Stacking of close-packed layers, with J₁, J₂, J₄ and K

An infinite stack of close-packed layers has each layer in position A, B or C, unlike the one below. Let σᵢ = +1 if the step to layer i is A→B, B→C or C→A, and −1 otherwise. The energy is the sum over i of w = −J₁σᵢ₋₁σᵢ − J₂σᵢ₋₂σᵢ − J₄σᵢ₋₄σᵢ − Kσᵢ₋₄σᵢ₋₃σᵢ₋₁σᵢ. Bound the least energy per layer, E₀, over all sequences, for (J₁, J₂, J₄, K) = (5, −5, −3, −1), (−2, −2, −1, −1) and (−4, −3, 1, 7).

Call a layer h if its two neighbours have the same position, and c otherwise. Then σ changes sign exactly at the h layers, so the letters fix every term. A sequence is a walk v → v′ on 8 states, the last three symbols, and w(x) is the cost of appending x. For any function u, u(v′) − u(v) telescopes, so E₀ ≥ min [w + u(v′) − u(v)] over all steps. Any cycle's mean cost is an upper bound, and the best u reaches the minimum mean cycle.

For (5, −5, −3, −1), no step is cheaper than appending c to hhh, so E₀ ≥ −5 − 5 − 3 − 1 = −14.

v | w(c) | w(h)
ccc | 4 | −4
cch | −12 | 12
chc | −2 | 2
chh | −6 | 6
hcc | −4 | 4
hch | −8 | 8
hhc | 2 | −2
hhh | −14 | 14

Write the state as abd, with c = +1 and h = −1. A linear program finds the best polynomial u of each degree.
Karp's algorithm finds the cycle (ccch) = 8H, which gives E₀ ≤ −11/2. Gaps are relative to the full range of the energy per layer, from the minimum to the maximum mean cycle, 39/2.
Degree 1, 3 coefficients: u = 5d/2 gives E₀ ≥ −9, a gap of 18%.
Degree 2, 6 coefficients: u = (10d − 3ab − 7bd)/4 gives E₀ ≥ −11/2. Then no excess Δ = w + u(v′) − u(v) + 11/2 is negative:

v | u | Δ(c) | Δ(h)
ccc | 0 | 19/2 | 0
cch | −3/2 | 0 | 31/2
chc | 5 | 0 | 5/2
chh | −7/2 | 13/2 | 10
hcc | 3/2 | 0 | 13/2
hch | 0 | 5/2 | 10
hhc | 7/2 | 11/2 | 0
hhh | −5 | 0 | 39/2

Δ vanishes along cch → chc → hcc → ccc → cch, which repeats (ccch), the polytype 8H with layers ABCABACB, so E₀ = (2J₄ − J₁)/2 = −11/2. No other cycle ties. A cheapest fault, …(ccch) chccch (ccch)…, pays 5/2 on chc → hch and 5/2 on hch → chc, or 5 in all. Now vary K alone. As E₀ is concave, certificates at the crossings and limits (not shown) prove the whole table.

a ground state | E₀ | range
(ch) = 4H | K − 2 | K ≤ −7/2
(ccch) = 8H | −11/2 | −7/2 ≤ K ≤ 7/6
(cch) = 6H | (−13 − 3K)/3 | K ≥ 7/6

For (−2, −2, −1, −1), no step is cheaper than appending h to ccc, so E₀ ≥ −2 − 2 − 1 − 1 = −6.

v | w(c) | w(h)
ccc | 6 | −6
cch | 0 | 0
chc | 4 | −4
chh | 2 | −2
hcc | 2 | −2
hch | 0 | 0
hhc | 4 | −4
hhh | −2 | 2

Karp's algorithm finds the cycle (ch) = 4H, which gives E₀ ≤ −2. Gaps are relative to the full range, 8.
Degree 1, 3 coefficients: u = −d gives E₀ ≥ −4, a gap of 25%.
Degree 2, 6 coefficients: u = −d − bd gives E₀ ≥ −2. Then no excess Δ = w + u(v′) − u(v) + 2 is negative:

v | u | Δ(c) | Δ(h)
ccc | −2 | 8 | 0
cch | 2 | 0 | 0
chc | 0 | 4 | 0
chh | 0 | 4 | 0
hcc | −2 | 4 | 4
hch | 2 | 0 | 0
hhc | 0 | 4 | 0
hhh | 0 | 0 | 4

Δ vanishes along hch → chc → hch, which repeats (ch), the polytype 4H with layers ABCB, so E₀ = J₂ − J₄ + K = −2. Other cycles, such as (chhh) = 8H, have no excess either. In all, 6 steps on 5 states lie on such cycles. The largest eigenvalue of their adjacency matrix is the root 1.2720 of x⁴ − x² − 1, whose logarithm, 0.241, is the residual entropy per layer. Now vary K alone.

a ground state | E₀ | range
(ch) = 4H | K − 1 | K ≤ −1
(chhh) = 8H | −2 | −1 ≤ K ≤ 1/3
(chh) = 9R | (−5 − 3K)/3 | K ≥ 1/3

For (−4, −3, 1, 7), no step is cheaper than appending h to hcc, so E₀ ≥ −4 − 3 − 1 − 7 = −15.

v | w(c) | w(h)
ccc | −1 | 1
cch | −5 | 5
chc | 1 | −1
chh | −7 | 7
hcc | 15 | −15
hch | 7 | −7
hhc | 13 | −13
hhh | 9 | −9

Karp's algorithm finds the cycle (h) = 2H, which gives E₀ ≤ −9. Gaps are relative to the full range, 52/3.
Degree 1, 3 coefficients: u = 2a + b gives E₀ ≥ −11, a gap of 12%.
Degree 2, 6 coefficients: u = 2a + ab + 3ad gives E₀ ≥ −9. Then no excess Δ = w + u(v′) − u(v) + 9 is negative:

v | u | Δ(c) | Δ(h)
ccc | 6 | 8 | 4
cch | 0 | 8 | 12
chc | 4 | 0 | 4
chh | −2 | 0 | 20
hcc | −6 | 36 | 0
hch | 0 | 20 | 0
hhc | −4 | 20 | 0
hhh | 2 | 12 | 0

Δ vanishes along hhh → hhh, which repeats (h), the polytype 2H with layers AB, so E₀ = J₁ − J₂ − J₄ − K = −9. The only other such cycle, (chh) = 9R, shares no state with it, so there is no residual entropy. Now vary J₄ alone.

a ground state | E₀ | range
(chhh) = 8H | J₄ − 2 | J₄ ≤ −11
(chh) = 9R | (J₄ − 28)/3 | −11 ≤ J₄ ≤ 1
(h) = 2H | −8 − J₄ | J₄ ≥ 1